Bound states of a network with twelve attractive vertices and one lead

The wires are AB, AI, BC, CF, DG, EH, GJ, JM, KL of length 1; AD, BE, GI, HK of length 2. A half-infinite lead starts at I. A continuous ψ has the energy ∫ψ′² + Σαψ(vertex)², with α = −1 at B, C, D, E, F, G, H, I, J, K, L and M; α = 0 at A. Count the levels λ = −κ² below the continuum, and bound them.

Bounds on λ and κ are rounded outwards (lower ones down, upper ones up), and for the supersolution κ coth κℓ is rounded down and κ/sinh κℓ up. Percentages and factors come from the printed bounds, and are rounded up.

For given vertex values, named after the vertices, the least energy is approached with ψ linear on the wires and nearly constant on the leads:

5A²/2 + 3B²/2 + C² + D²/2 + E²/2 + 3G²/2 + H²/2 + I²/2 + J² + K²/2 − 2AB − AD − 2AI − 2BC − BE − 2CF − 2DG − 2EH − GI − 2GJ − HK − 2JM − 2KL
= (C − B − F)² − (F + B)² + (3/2)(B − 2A/3 − E/3)² + (1/2)(D − A − 2G)² + (1/3)(E − A − 3H)² − (5/2)(H + 2A/5 + K/5)² + (1/2)(I − 2A − G)² − (3/5)(A + 10G/3 − K/3)² + (17/3)(G − 3J/17 − 2K/17)² + (14/17)(J − K/7 − 17M/14)² − (17/14)(M + 2K/17)² + (10/17)(K − 17L/10)² − (17/10)L².

With five negative squares, there are exactly five negative levels.

Cutting every wire at its midpoint lowers all levels, and forcing ψ = 0 at a vertex's neighbours raises the lowest. Either way, each attractive vertex is left at the centre of a star, whose κ solves one equation.

vertex | cut star | pinned star
B, G | κ[2 tanh(κ/2) + tanh(κ)] = 1, κ ≤ 0.745 | unbound: Σ1/ℓ = 5/2 ≥ 1
C, J | κ[2 tanh(κ/2)] = 1, κ ≤ 1.044 | unbound: Σ1/ℓ = 2 ≥ 1
D, E, H, K | κ[tanh(κ/2) + tanh(κ)] = 1, κ ≤ 0.888 | unbound: Σ1/ℓ = 3/2 ≥ 1
F, L, M | κ[tanh(κ/2)] = 1, κ ≤ 1.544 | unbound: Σ1/ℓ = 1 ≥ 1
I | κ[1 + tanh(κ/2) + tanh(κ)] = 1, κ ≤ 0.562 | unbound: Σ1/ℓ = 3/2 ≥ 1

So λ₁ ≥ −2.39. No pinned star binds, though the network does.

For given vertex values, the least energy plus κ²∫ψ² is a quadratic form. Its matrix Q has the diagonal α + κ×(leads) + Σκ coth κℓ and the off-diagonals −κ/sinh κℓ. At κ = 1.17, (κ coth κℓ, κ/sinh κℓ) is (1.419, 0.804) for ℓ = 1; (1.191, 0.228) for ℓ = 2. Rounded down and applied to (2, 5, 14, 3, 4, 27, 5, 6, 1, 14, 26, 50, 27), Q gives

A: 4.029×2 − 0.804×(5 + 1) − 0.228×3 = 2.55
B: 3.029×5 − 0.804×(2 + 14) − 0.228×4 = 1.369
C: 1.838×14 − 0.804×(5 + 27) = 0.004
D: 1.610×3 − 0.228×2 − 0.804×5 = 0.354
E: 1.610×4 − 0.228×5 − 0.804×6 = 0.476
F: 0.419×27 − 0.804×14 = 0.057
G: 3.029×5 − 0.804×(3 + 14) − 0.228×1 = 1.249
H: 1.610×6 − 0.804×4 − 0.228×26 = 0.516
I: 2.780×1 − 0.804×2 − 0.228×5 = 0.032
J: 1.838×14 − 0.804×(5 + 27) = 0.004
K: 1.610×26 − 0.228×6 − 0.804×50 = 0.292
L: 0.419×50 − 0.804×26 = 0.046
M: 0.419×27 − 0.804×14 = 0.057

Such a positive vector with no negative row (a supersolution) makes Q positive semidefinite, so λ₁ ≥ −1.3689. In general Q has one negative pivot for each level below −κ². Take the pivots from A to M.

At κ = 1.165 they are 4.02, 2.86, 1.61, 1.59, 1.58, 0.012, 2.61, 1.17, 2.52, 1.58, 1.56, 0.00025, 0.0061, and at 1.164 the negative one is L's −0.0012, so −1.3573 ≤ λ₁ ≤ −1.3548.
At κ = 1.161 they are 4.01, 2.85, 1.60, 1.58, 1.58, 0.0062, 2.60, 1.14, 2.46, 1.57, 1.55, −0.0057, 0.00050, and at 1.16 the negative ones are L's −0.0074 and M's −0.00097, so −1.3480 ≤ λ₂ ≤ −1.3456.
At κ = 1.157 they are 4.00, 2.84, 1.59, 1.58, 1.57, 0.00067, 2.57, 0.730, 1.09, 1.55, 1.48, −0.030, −0.0071, and at 1.156 the negative ones are F's −0.00072, L's −0.0098 and M's −0.0055, so −1.3387 ≤ λ₃ ≤ −1.3363.
At κ = 0.697 they are 3.10, 1.83, 0.847, 0.891, 0.829, −0.904, 1.15, −0.026, 1.25, 0.482, 4.97, −0.015, 0.388, and at 0.696 the negative ones are F's −0.91, H's −0.029, L's −0.029 and M's −0.68, so −0.4859 ≤ λ₄ ≤ −0.4844.
At κ = 0.504 they are 2.83, 1.50, 0.554, 0.649, 0.478, −2.12, 0.439, −0.741, −0.163, 11.5, 0.998, −0.838, 0.0045, and at 0.503 the negative ones are F's −2.1, H's −0.75, I's −0.18, L's −0.84 and M's −0.0017, so −0.2541 ≤ λ₅ ≤ −0.2530.

Against those upper bounds, κ² of the deepest cut stars overstates the binding energies by at most 76%, 78%, 79%, a factor of 2.3 and a factor of 4.4, and the supersolution, with κ set just above the numerical ground state's, overstates the first by at most 1.1%.

With R the inverse of the zero-energy form's matrix, changing one α by −1/Rᵥᵥ makes that form singular, and a level passes through zero.

vertex | α | Rᵥᵥ | the count becomes
A | 0 | 5/17 | 6 for α < −17/5
B | −1 | 12/17 | 6 for α < −29/12 ≈ −2.42
C | −1 | 0 | 5 for every α
D | −1 | 11/17 | 6 for α < −28/11 ≈ −2.55
E | −1 | −10/17 | 4 for α ≥ 7/10 ≈ 0.700
F | −1 | −5/17 | 4 for α ≥ 12/5
G | −1 | 3/17 | 6 for α < −20/3
H | −1 | −6/17 | 4 for α ≥ 11/6 ≈ 1.83
I | −1 | 1 | 6 for α < −2
J | −1 | 0 | 5 for every α
K | −1 | 0 | 5 for every α
L | −1 | −10/17 | 4 for α ≥ 7/10 ≈ 0.700
M | −1 | −14/17 | 4 for α ≥ 3/14 ≈ 0.214